Orientation of ClMgBr in 150 kV/cm and 8 GW/cm²

Treat ClMgBr as a rigid linear rotor with B = 0.9917 GHz. A static field of 150 kV/cm acts on its dipole of 0.16 D, and a nonresonant laser of 8 GW/cm², polarized along that field, acts on its polarizability anisotropy of 3.7 Å³ (B3LYP/def2-TZVPPD). The coupling is 0.5034 GHz per D·kV/cm and 0.3163 GHz per Å³·GW/cm². In units of B, rounded, with constants dropped and nuclear spin ignored,

H = J² − 12.2 cos θ − 9.44 cos²θ,

where θ is the angle between axis and field. The angular momentum J has projection M = 0 on the field. Bound the lowest energy E in this sector, and its ⟨cos θ⟩. All claims are about this model, not about experiment.

Bounds, including derived ones and the tabulated min U and max U, are rounded outwards (lower ones down, upper ones up). Slacks come from the printed numbers.

Put c = cos θ and write the state's θ dependence as f(c). Then H takes f to −(1 − c²)f″ + 2cf′ + (−12.2c − 9.44c²)f. Dropping the derivatives gives E ≥ −21.64, from c = 1. The field-free state f = 1 has ⟨c⟩ = 0 and ⟨c²⟩ = 1/3, so E ≤ −3.14.

For f = exp(∫W dc) the local energy is

U = −12.2c − 9.44c² + 2cW − (1 − c²)(W′ + W²),

and Barta's inequalities put E between its least and greatest values on [−1, 1]. The least is concave in W, so finding a good polynomial W is a convex problem.

W = 3.52 gives U = −12.3904 − 5.16c + 2.9504c², with minimum −14.6465 at c = 0.87.

W = 3.7396 − 0.2176c gives U ≈ −13.767008 − 3.093326c + 3.844458c² − 1.627474c³ + 0.04735c⁴, with minima −14.59614 at c = 0.74 and −14.59600 at c = 1.

W = 3.84578 − 0.4389c + 0.1188c² gives U ≈ −14.351124 − 1.370214c + 2.926933c² − 2.796343c³ + 1.092277c⁴ − 0.104283c⁵ + 0.014113c⁶, with minima −14.58954 at c = 0.57 and −14.58952 at c = 0.92.

In the table, Ritz's upper bound uses a polynomial f of one degree more than W. Degree 25 gives E ≤ −14.58839254, which is 11.4 below the field-free state's energy. Slack is the distance from min U up to that bound, relative to 11.4. The moments are those of the dual optimum, an uncertified distribution on the lowest points of U.

degree of W | min U | slack | max U | Ritz | ⟨c⟩ | ⟨c²⟩ | time
0 | −14.647 | 0.51% | −4 | −10.4 | 0.868 | 0.754 | 30 ms
1 | −14.5962 | 0.068% | −5.1 | −13.4 | 0.862 | 0.759 | 60 ms
2 | −14.5896 | 0.011% | −6.0 | −14.34 | 0.861 | 0.760 | 80 ms
3 | −14.58865 | 0.0023% | −6.8 | −14.553 | 0.861 | 0.760 | 100 ms
5 | −14.588412 | 0.00017% | −8.4 | −14.58816 | 0.861 | 0.760 | 200 ms
7 | −14.5883952 | 2.3×10⁻⁵% | −9.9 | −14.58839207 | 0.861 | 0.760 | 300 ms

The state of degree 25 has ⟨c⟩ = 0.861 and ⟨c²⟩ = 0.760. Altogether −14.5883952 ≤ E ≤ −14.58839254, or about −14.47 GHz for ClMgBr. Barta's lower bound is closer than Ritz's upper one at degree 0, 1, 2, 3 and 5. The constant W = 12.2/2 would make U flat, and the bound exact, if the cos²θ coupling were W² ≈ 37.2 in place of 9.44.

E is concave in the coupling x = 12.2 of cos θ, with slope −⟨cos θ⟩. Lower bounds on either side (each from its own W), with the Ritz bound at x (rounded up), therefore enclose the slope. W of degree 0 gives E ≥ −12.06 at x = 9.2 and E ≥ −17.27 at 15.2, so (−12.06 + 14.58)/3 ≤ ⟨cos θ⟩ ≤ (−14.58 + 17.27)/3, or 0.840 ≤ ⟨cos θ⟩ ≤ 0.897. W of degree 1 gives E ≥ −12.025 at x = 9.2 and E ≥ −17.194 at 15.2, so (−12.025 + 14.588)/3 ≤ ⟨cos θ⟩ ≤ (−14.588 + 17.194)/3, or 0.854 ≤ ⟨cos θ⟩ ≤ 0.869. W of degree 7 gives E ≥ −14.5625659 at x = 12.17 and E ≥ −14.6142272 at 12.23, so (−14.5625659 + 14.5883925)/0.03 ≤ ⟨cos θ⟩ ≤ (−14.5883925 + 14.6142272)/0.03, or 0.86088 ≤ ⟨cos θ⟩ ≤ 0.86116. The mean dipole of ClMgBr along the field is between 0.137740 and 0.137786 D.

Gaps and ratios use the printed bounds unless stated. Intermediate decimals and uncertified values are each rounded from full precision. The final lower bound is the table's at degree 7.